He⁺ in an anisotropic trap, m = 1: a lower bound from the local energy, built term by term

An electron moves at distance r from a charge 2 fixed at the origin, and at distance ρ from the z axis. A harmonic trap centred on the origin has frequency 0.15 along z and 0.5 across. E is the lowest level with angular momentum 1 about the z axis. In atomic units
  H = −∇²/2 + V, with V = −2/r + ρ²/8 + 9z²/800.
A large variational calculation gives E ≈ −0.07352 (computed). The task is to prove a lower bound without a basis set.

The configurations are 0 ≤ ρ ≤ r, and V = −2/r + 9r²/800 + 91ρ²/800. The lowest state is unique and has no nodes beyond those that its symmetry forces, so it is χ times a function of r and ρ, where χ = x + iy. As ∇²χ = 0, ∇²(χf) = χΔf, where Δf = ∇²f + 2∇χ·∇f/χ. Then
  |∇r|² = 1, |∇ρ|² = 1, ∇r·∇ρ = ρ/r, Δr = 4/r, Δρ = 3/ρ.

The local energy of φ = χ exp(−S) is
  W = Hφ/φ = V + ΔS/2 − |∇S|²/2.
For any state ψ of this form, integration by parts gives ⟨ψ|H − W|ψ⟩ = ∫|∇ψ − ψ∇φ/φ|²/2 ≥ 0, so E ≥ inf W (Barta's inequality). Here S must be finite inside the region. It may have cusps, but no kink across a surface, which would add a delta function to W. W is concave in the coefficients of S, so optimizing them is a convex problem with one constraint for each configuration, and only a few constraints are active. Adding a multiple of f to S changes W at the rate Δf/2 − ∇S·∇f. It can raise the best bound by at most its coefficient times the sum of these rates, weighted by the active constraints' Lagrange multipliers. Limits are for ε → 0⁺. Where W diverges, the constraint is that its leading coefficient is not negative, and the rates are those of that coefficient. The rates use the printed coefficients. Multipliers and optimized values are only computed. The multipliers add up to 1, apart from those where W diverges, and negligible ones are left out. “Proved” means that W ≥ the bound, with its denominators cleared, was verified rigorously for all configurations by Bernstein subdivision. Proved bounds are rounded down, and the gaps and their percentages come from the bounds and E as printed.

Start with S = αr, for which
  W = 2(α − 1)/r − α²/2 + 9r²/800 + 91ρ²/800.
With α = 1.1, E ≥ −0.47 is proved, which leaves a gap of 0.40 to the computed E.
At the optimum, the active constraint is:
  (1) r = 1.86, ρ = 0 (along the axis): multiplier 1
Constraint (1) lies on ρ = 0, where
  W = 2(α − 1)/r − α²/2 + 9r²/800.

Each new term comes from a scan of simple ones, with constants sized from the variational wave function. Every candidate in turn is added, with all the coefficients roughly optimized, and one is picked by how much of the gap it closes, with a penalty for a long Δf. The other candidates shown are sampled afterwards, favouring those that gain, but leaving out any that beat it or nearly tie. Pairs of the candidates shown are tried too, though some may be skipped. A pair is kept only if it looks clearly better than those tried that include the term picked and have no tiny coefficient. The search also tries dropping a term that it added earlier, or changing any constant in it. These tries are reported only when they are adopted.

Round 1. About 80 candidates are tried for a term βf, including these:
  f = ρ²/(10 + r²), Δf = 8/(10 + r²) − 18ρ²/(10 + r²)² + 8r²ρ²/(10 + r²)³.
  f = ln(10 + ρ²), Δf = 8/(10 + ρ²) − 4ρ²/(10 + ρ²)².
  f = ρ², Δf = 8.
  f = ρ³/(0.5 + r)², Δf = 15ρ/(0.5 + r)² − 20ρ³/(r(0.5 + r)³) + 6ρ³/(0.5 + r)⁴.
  f = ρ³/r², Δf = 15ρ/r² − 14ρ³/r⁴.
  f = ln(5 + ρ), Δf = 3/(ρ(5 + ρ)) − 1/(5 + ρ)². It makes εW → 3β/10 at r = 1 + ε, ρ = ε, so β ≥ 0.
With all the coefficients optimized again:
  f | rate at (1) | best β | bound
  ρ²/(10 + r²) | 0.30 | 1.0 | −0.23
  ln(10 + ρ²) | 0.4 | 0.75 | −0.19
  ρ² | 4 | 0.077 | −0.17
  ρ³/(0.5 + r)² | 0 | no gain (meaning under about 1% of what is left to gain)
  ρ³/r² | 0 | no gain
  ln(5 + ρ) | +∞ | 1.1 | −0.24
Keep ρ², so that S = αr + βρ².
With β = 0.08 and α = 1.15, E ≥ −0.166 is proved, which leaves a gap of 0.092.
At the optimum, the active constraint is:
  (1) r = 1.45, ρ = 1.45 (perpendicular to the axis): multiplier 1
Constraint (1) lies on r = ρ, where
  W = 2(α − 1)/ρ + 4β + ρ²/8 − (α + 2βρ)²/2.

Round 2. About 70 candidates are tried for a term γf, including these:
  f = ρ⁴/(5 + r)², Δf = 24ρ²/(5 + r)² − 24ρ⁴/(r(5 + r)³) + 6ρ⁴/(5 + r)⁴.
  f = ρ⁴/(2 + r)², Δf = 24ρ²/(2 + r)² − 24ρ⁴/(r(2 + r)³) + 6ρ⁴/(2 + r)⁴.
  f = ρ²/(10 + r²).
  f = ρ, Δf = 3/ρ. It makes εW → 3γ/2 at r = 1 + ε, ρ = ε, so γ ≥ 0.
  f = r² − ρ², Δf = 2.
With all the coefficients optimized again:
  f | rate at (1) | best γ | bound
  ρ⁴/(5 + r)² | 0.12 | 0.17 | −0.145
  ρ⁴/(2 + r)² | 0.20 | 0.14 | −0.136
  ρ²/(10 + r²) | −0.062 | −1.1 | −0.100
  ρ | −0.35 | no gain
  r² − ρ² | 1 | 0.041 | −0.125
Keep ρ²/(10 + r²), so that S = αr + βρ² + γρ²/(10 + r²).
With γ = −1.07, β = 0.173 and α = 1.12, E ≥ −0.101 is proved, which leaves a gap of 0.027.
At the optimum, the active constraints are:
  (1) r = 1.33, ρ = 1.33 (perpendicular to the axis): multiplier 0.74
  (2) r = 1.4, ρ = 0 (along the axis): multiplier 0.16
  (3) r = 3.2, ρ = 3.2 (perpendicular to the axis): multiplier 0.1

Round 3. About 70 candidates are tried for a term δf, including these:
  f = r²/(5 + r), Δf = 10/(5 + r) − 8r/(5 + r)² + 2r²/(5 + r)³.
  f = ln(3 + r²), Δf = 10/(3 + r²) − 4r²/(3 + r²)².
  f = ln(10 + r²), Δf = 10/(10 + r²) − 4r²/(10 + r²)².
  f = r² − ρ².
With all the coefficients optimized again:
  f | rates at (1), (2), (3) | weighted sum | best δ | bound
  r²/(5 + r) | 0.15, 0.22, −0.86 | 0.060 | 0.31 | −0.0835
  ln(3 + r²) | 0.13, 0.22, −0.73 | 0.058 | 0.18 | −0.0913
  ln(10 + r²) | 0.089, 0.13, −0.45 | 0.042 | 0.48 | −0.0840
  r² − ρ² | 1, −2.1, 1 | 0.50 | 0.043 | −0.0815
Keep r² − ρ², so that S = αr + βρ² + γρ²/(10 + r²) + δ(r² − ρ²).
With δ = 0.043, γ = −0.7, β = 0.1802 and α = 1.012, E ≥ −0.082 is proved, which leaves a gap of 0.0085.
At the optimum, the active constraints are:
  (1) r = 1.15, ρ = 1.15 (perpendicular to the axis): multiplier 0.67
  (2) r = 2.8, ρ = 2.8 (perpendicular to the axis): multiplier 0.19
  (3) r = 2.8, ρ = 0 (along the axis): multiplier 0.14

Round 4. About 70 candidates are tried for a term ηf, including these:
  f = ρ⁴/(10 + r²), Δf = 24ρ²/(10 + r²) − 26ρ⁴/(10 + r²)² + 8r²ρ⁴/(10 + r²)³.
  f = ln(0.5 + r), Δf = 4/(r(0.5 + r)) − 1/(0.5 + r)².
  f = (r² − ρ²)²/r², Δf = −6 + 24ρ²/r² − 18ρ⁴/r⁴.
  f = ρ²/(5 + ρ), Δf = 8/(5 + ρ) − 7ρ/(5 + ρ)² + 2ρ²/(5 + ρ)³.
  f = ρ³/r².
  f = ρ²/(1 + r²), Δf = 8/(1 + r²) − 18ρ²/(1 + r²)² + 8r²ρ²/(1 + r²)³.
With all the coefficients optimized again:
  f | rates at (1), (2), (3) | weighted sum | best η | bound
  ρ⁴/(10 + r²) | 0.57, −4.2, 0 | −0.42 | −0.0073 | −0.0788
  ln(0.5 + r) | 0.082, −0.40, −0.21 | −0.050 | −0.011 | −0.0811
  (r² − ρ²)²/r² | 0, 0, −10 | −1.4 | −0.0036 | −0.0777
  ρ²/(5 + ρ) | 0.11, −0.75, 0.8 | 0.043 | 0.098 | −0.0797
  ρ³/r² | −0.87, −1.7, 0 | −0.91 | −0.0054 | −0.0778
  ρ²/(1 + r²) | −0.48, −0.23, 0.45 | −0.30 | −0.018 | −0.0771
Keep ρ²/(1 + r²), so that S = αr + βρ² + γρ²/(10 + r²) + δ(r² − ρ²) + ηρ²/(1 + r²).
With η = −0.018, δ = 0.0435, γ = −0.58, β = 0.176 and α = 1.0027, E ≥ −0.0773 is proved, which leaves a gap of 0.0038.

In all, S = 1.0027r + 0.176ρ² − 0.58ρ²/(10 + r²) + 0.0435(r² − ρ²) − 0.018ρ²/(1 + r²)
gives E ≥ −0.0773. The gap is 0.95% of the first one. Optimized, all the terms give −0.0771, and leaving out one that was added earlier would give:
  without ρ²: −0.186
  without ρ²/(10 + r²): −0.104
  without r² − ρ²: −0.097